O(2) quantum rotors on the simple cubic lattice

Each site of the infinite simple cubic lattice has a unit vector n with 2 components, whose squared angular momentum L² has levels l². A site has 6 neighbours.
H = ½ Σ L_i² − ½ Σ_⟨ij⟩ n_i·n_j.
Bound the ground-state energy per site, e.

Bounds are rounded outwards (lower ones down, upper ones up). Gaps come from the printed bounds.

Write the coupling as −(3/2)n·γn, where the matrix γ has 1/6 on bonds. Then −1 ≤ γ ≤ 1, and dropping L² gives e ≥ −3/2. Next give each bond the share |γ_ij| of its ends' kinetic energy. Its ground state is rotation invariant, and there it is |γ_ij| times the pendulum L² − 3 cos θ, with cos θ = n_i·n_j, which is tridiagonal on the zonal harmonics C_l, since cos θ C_l = ½(C_(l+1) + C_|l−1|). Its off-diagonal entries are negative, so putting any positive numbers in place of the C_l bounds it by the least ratio of a row's value to its C_l. Successive ratios C_l/C_(l−1) = 0.614, 0.267, 0.141, 0.0918, 1, 1, … give at least −1.844. The shares add up to ½ per site, so e ≥ −0.922.

Completing a square gives L_i² ≥ div F_i − F_i² for any tangent field F_i. For a matrix B = b(γ), let F_i be the part of (Bn)_i tangent to the sphere, and s = n_i·(Bn)_i. Then L_i² ≥ B_ii − s + s² − (Bn)_i², and s² − s ≥ −1/4. What is left of H is a quadratic form in unit vectors, which its extreme eigenvalue bounds, so
e ≥ ½ tr b − 1/8 − ½ max(b² + 3γ),
with the trace taken per site and the maximum over −1 ≤ γ ≤ 1. Closed walks give tr γ² = 6/6² = 1/6, tr γ⁴ = 90/6⁴ and tr γ⁶ = 1860/6⁶, while tr γ = tr γ³ = tr γ⁵ = 0.
b = 1.36 − 1.1γ has tr b = 1.36 and b² + 3γ = 1.8496 + 0.008γ + 1.21γ² ≤ 3.068, so e ≥ −0.979.
b = 1.72 − 1.02γ − 0.61γ² has tr b ≈ 1.61833 and b² + 3γ = 2.9584 − 0.5088γ − 1.058γ² + 1.2444γ³ + 0.3721γ⁴ ≤ 3.009, so e ≥ −0.821.
b = 1.733 − 0.866γ − 0.479γ² − 0.33γ³ has tr b ≈ 1.65317 and b² + 3γ = 3.003289 − 0.001556γ − 0.910258γ² − 0.314152γ³ + 0.801001γ⁴ + 0.31614γ⁵ + 0.1089γ⁶ ≤ 3.0034, so e ≥ −0.801.
The spherical model's b = √(3 − 3γ) has tr b ≥ 1.6882 by Gauss quadrature, so e ≥ −0.781, which is the spin-wave energy less 1/8.

From above, independent rotors with |ψ|² = exp(κ cos θ) have ⟨cos θ⟩ = m(κ) = I₁(κ)/I₀(κ) and energy (1/8)κm − (3/2)m². At κ = 3.6, m = 0.8462 and e ≤ −0.693. If |ψ|² is the distribution of the directions of correlated Gaussian vectors, the bound is only −0.400.

The table collects the lower bounds, by the degree of b. Gaps to −0.693 are relative to the best trial state's |e|, 0.693.
method | e ≥ | gap | seconds
single bonds | −0.922 | 33% | –
degree 1 | −0.979 | 41% | 0.005
degree 2 | −0.821 | 18% | 0.007
degree 3 | −0.801 | 16% | 0.007
degree 5 | −0.786 | 13% | 0.02
degree 8 | −0.782 | 13% | 0.04
square root | −0.781 | 13% | 0.07
So −0.781 ≤ e ≤ −0.693. Second-order perturbation theory gives −(3 × 1/4)/2 ≈ −0.375, above a trial state. Spin waves give −3/2 + 1/2 × 1.688 ≈ −0.66, above a trial state.
The structure factor S(k) averages to n² = 1 over the zone. For k ≠ 0, reflection positivity caps each component's susceptibility at 1/ε, with ε = 3(1 − γ(k)), and its double commutator with H is 1/2. So S(k) ≤ ½√(2/ε), whose average is at most ½√2 × 0.644. The rest, at least 0.54, must sit at k = 0, which proves long-range order.

With N components, the coupling scaled as N(N − 1), and the better lower bound's gap relative to the size of the upper bound:
N | factor | e ≥ (bonds) | e ≥ (square root) | e ≤ | state | gap
3 | 3 | −2.641 | −2.076 | −1.887 | product | 10%
5 | 10 | −8.51 | −6.33 | −5.84 | product | 8.4%
9 | 36 | −29.97 | −21.49 | −20.03 | product | 7.3%
16 | 120 | −98.76 | −69.43 | −65.10 | product | 6.7%
32 | 496 | −405.60 | −281.35 | −271.24 | Gaussian | 3.7%